Ground-state conditions on ⟨Z⟩ for the spin-1/2 XXZ model in a field on the rectangular lattice, J = (1, 0.4), Δ = 2, h = 2

Spins 1/2 with Pauli matrices X, Y, Z sit on the infinite rectangular lattice (a square lattice of coupled chains). Its 2D cell has one site (A), and A(1,0) is A shifted by (1,0) cells. Each cell's two bonds form two symmetry classes:
class 1, J₁ = 1: A–A(1,0) (making chains)
class 2, J₂ = 0.4: A–A(0,1) (making chains)
H = Σ J (XᵢXⱼ + YᵢYⱼ + Δ ZᵢZⱼ) − h Σ Zᵢ counts each bond once, with Δ = 2 and h = 2. Bound m, the mean of ⟨Z⟩ over the sites, from both sides, for every periodic state that has the least energy per site, e.

Bounds and ranges are rounded outwards (lower ends down, upper ends up), and a tiny safety margin can shift even round values. Widths and percentages come from the printed numbers.

Let t₁, t₂ be the means of ⟨XX + YY⟩ over each class, z₁, z₂ those of ⟨ZZ⟩ over each class and m that of ⟨Z⟩ over the sites. Then e = t₁ + 0.4 t₂ + 2z₁ + 0.8 z₂ − 2m. Averaged over spin rotations about z, a bond has ⟨XX⟩ = ⟨YY⟩ = t/2. A ground state is stationary, ⟨[H, O]⟩ = 0 for any local O. It is also stable, ⟨P†[H, P]⟩ ≥ 0, as no local operator P can lower its energy (Bratteli–Kishimoto–Robinson). Both conditions are linear in the state, so they survive averaging over symmetries.

Call A site 0 and its neighbours A(1,0), A(−1,0), A(0,1), A(0,−1) sites 1 to 4. Then
  [H, X₀]/2i = −2Y₀ + 2Y₀Z₁ + 2Y₀Z₂ + 0.8 Y₀Z₃ + 0.8 Y₀Z₄ − Z₀Y₁ − Z₀Y₂ − 0.4 Z₀Y₃ − 0.4 Z₀Y₄
  [H, Y₀]/2i = 2X₀ − 2X₀Z₁ − 2X₀Z₂ − 0.8 X₀Z₃ − 0.8 X₀Z₄ + Z₀X₁ + Z₀X₂ + 0.4 Z₀X₃ + 0.4 Z₀X₄
For P = aX₀ + ibY₀, stability reads a²(2m − 4z₁ − 1.6 z₂ − t₁ − 0.4 t₂) + 2ab(−2 + 5.6 m) + b²(2m − 4z₁ − 1.6 z₂ − t₁ − 0.4 t₂) ≥ 0 for all real a and b. In particular a = ±b gives 15.2 m − 8z₁ − 3.2 z₂ − 2t₁ − 0.8 t₂ − 4 ≥ 0 and −7.2 m − 8z₁ − 3.2 z₂ − 2t₁ − 0.8 t₂ + 4 ≥ 0.

Any state bounds e from above. These repeat a unit along the given cell vectors, perhaps with commuting or disjoint gates on top, so that interval arithmetic can evaluate them on the infinite lattice.
optimized unit | repeated by | e ≤
two unentangled spins | (1,1) (1,−1) | −2.8 + 10⁻⁶
two spins with 4 commuting gates exp(−iθSᶻSᶻ), one a bond, in local axes | (1,1) (1,−1) | −3.0906
one 14-site cluster | (3,1) (2,−4) | −3.0515
one 14-site cluster joined by two 4-site and two 3-site gates | (3,1) (2,−4) | −3.0861

The matrix ⟨P†Q⟩ over any list of operators is positive semidefinite in every state. A ground state averaged over symmetries keeps its energy, so entries can be equated under translations and 4 point operations, and many vanish or coincide by spin symmetries and time reversal. Optimizing over the remaining entries, or moments, is a semidefinite program, whose dual certificate is verified in interval arithmetic. The list is centred on A, with 1 included, and reach is the sum of an operator's sites' distances from the centre, in bonds. This positivity uses X, Y, Z to reach 3 (75); H's own bond strings to reach 5 (108); other Pauli strings on bonds to reach 3 (96); products of spins two steps apart to reach 2 (126). Stability uses X, Y, Z to reach 3 (75); bond strings to reach 1 (36). The equations come from those short products O of two listed operators whose commutator needs no new moment. Each row minimizes and maximizes m, and also e where no trial energy is assumed.
row | constraints | moments | equations | m | width, of the possible 2 | e | seconds for m
1 | positivity, and e at most the unentangled state's | 1038 | 0 | −0.073 to 0.234 | 15% | ≥ −3.1594 | 2
2 | positivity, and e at most the best trial state's | 1038 | 0 | −0.017 to 0.072 | 4.5% | ≥ −3.1594 | 2
3 | positivity and stationarity, with no trial state | 1038 | 25 | −1.000 to 1.000 | 100% | −3.1538 to 4.8001 | 2
4 | row 3, and stability for P on one site | 1038 | 25 | −0.224 to 0.570 | 40% | −3.1538 to −0.3571 | 2
5 | row 3, and stability for sums of one-site operators | 1090 | 25 | −0.209 to 0.527 | 37% | −3.1538 to −0.4191 | 3
6 | row 5, with bond strings in those sums | 1333 | 49 | −0.099 to 0.419 | 26% | −3.1538 to −1.4304 | 5
7 | row 6 without stationarity | 1333 | 0 | −0.105 to 0.424 | 26% | −3.1593 to −1.4273 | 3
8 | row 6, and e at most the best trial state's | 1333 | 49 | −0.015 to 0.069 | 4.2% | ≥ −3.1538 | 5
9 | row 8 with longer lists | 3475 | 92 | −0.010 to 0.042 | 2.6% | ≥ −3.1305 | 40

Row 9 takes X, Y, Z to reach 6 (255); three-spin products to reach 2 (162) for positivity and X, Y, Z to reach 4 (123) for stability. The trial energy alone (row 2) leaves a window of 0.089, stability and stationarity alone (row 6) leave 0.518, and together (row 8) they leave 0.084. With no wavefunction at all, the conditions prove e ≤ −1.4304, which is weaker than even the unentangled state.

The rows' certificates aren't printed. Row 9 gives the best lower bound on e, and a trial state the best upper one. So −3.1305 ≤ e ≤ −3.0906, which is 0.2906 to 0.3305 below the unentangled state's −2.8. Diagonalizing 16 sites with periods (4,0) (0,4) gives an uncertified −3.1263.
The result is −0.010 ≤ m ≤ 0.042, from row 9. The unentangled state has 0.000, and the best trial state has 0.000. Row 8 also bounds other symmetry-averaged means:
mean | proved range
t₁ | −0.842 to −0.455
t₂ | −0.418 to 0.003
z₁ | −0.926 to −0.758
XX on A–A(1,1) (2 steps apart) | −0.021 to 0.125
XX on A–A(2,0) (2 steps apart) | −0.007 to 0.152
XX on A–A(2,1) (3 steps apart) | −0.170 to 0.104

At other fields, row 6 needs no trial state to give:
h | m | e | width of e's range, relative to its lower end
0.5 | −0.231 to 0.321 | −3.1508 to −1.1734 | 63%
1 | −0.182 to 0.357 | −3.1511 to −1.2275 | 61%
1.5 | −0.137 to 0.389 | −3.1520 to −1.3135 | 58%
2.5 | −0.070 to 0.450 | −3.1577 to −1.5762 | 50%
3 | −0.049 to 0.484 | −3.1669 to −1.7397 | 45%
4 | −0.024 to 0.562 | −3.2680 to −2.1073 | 36%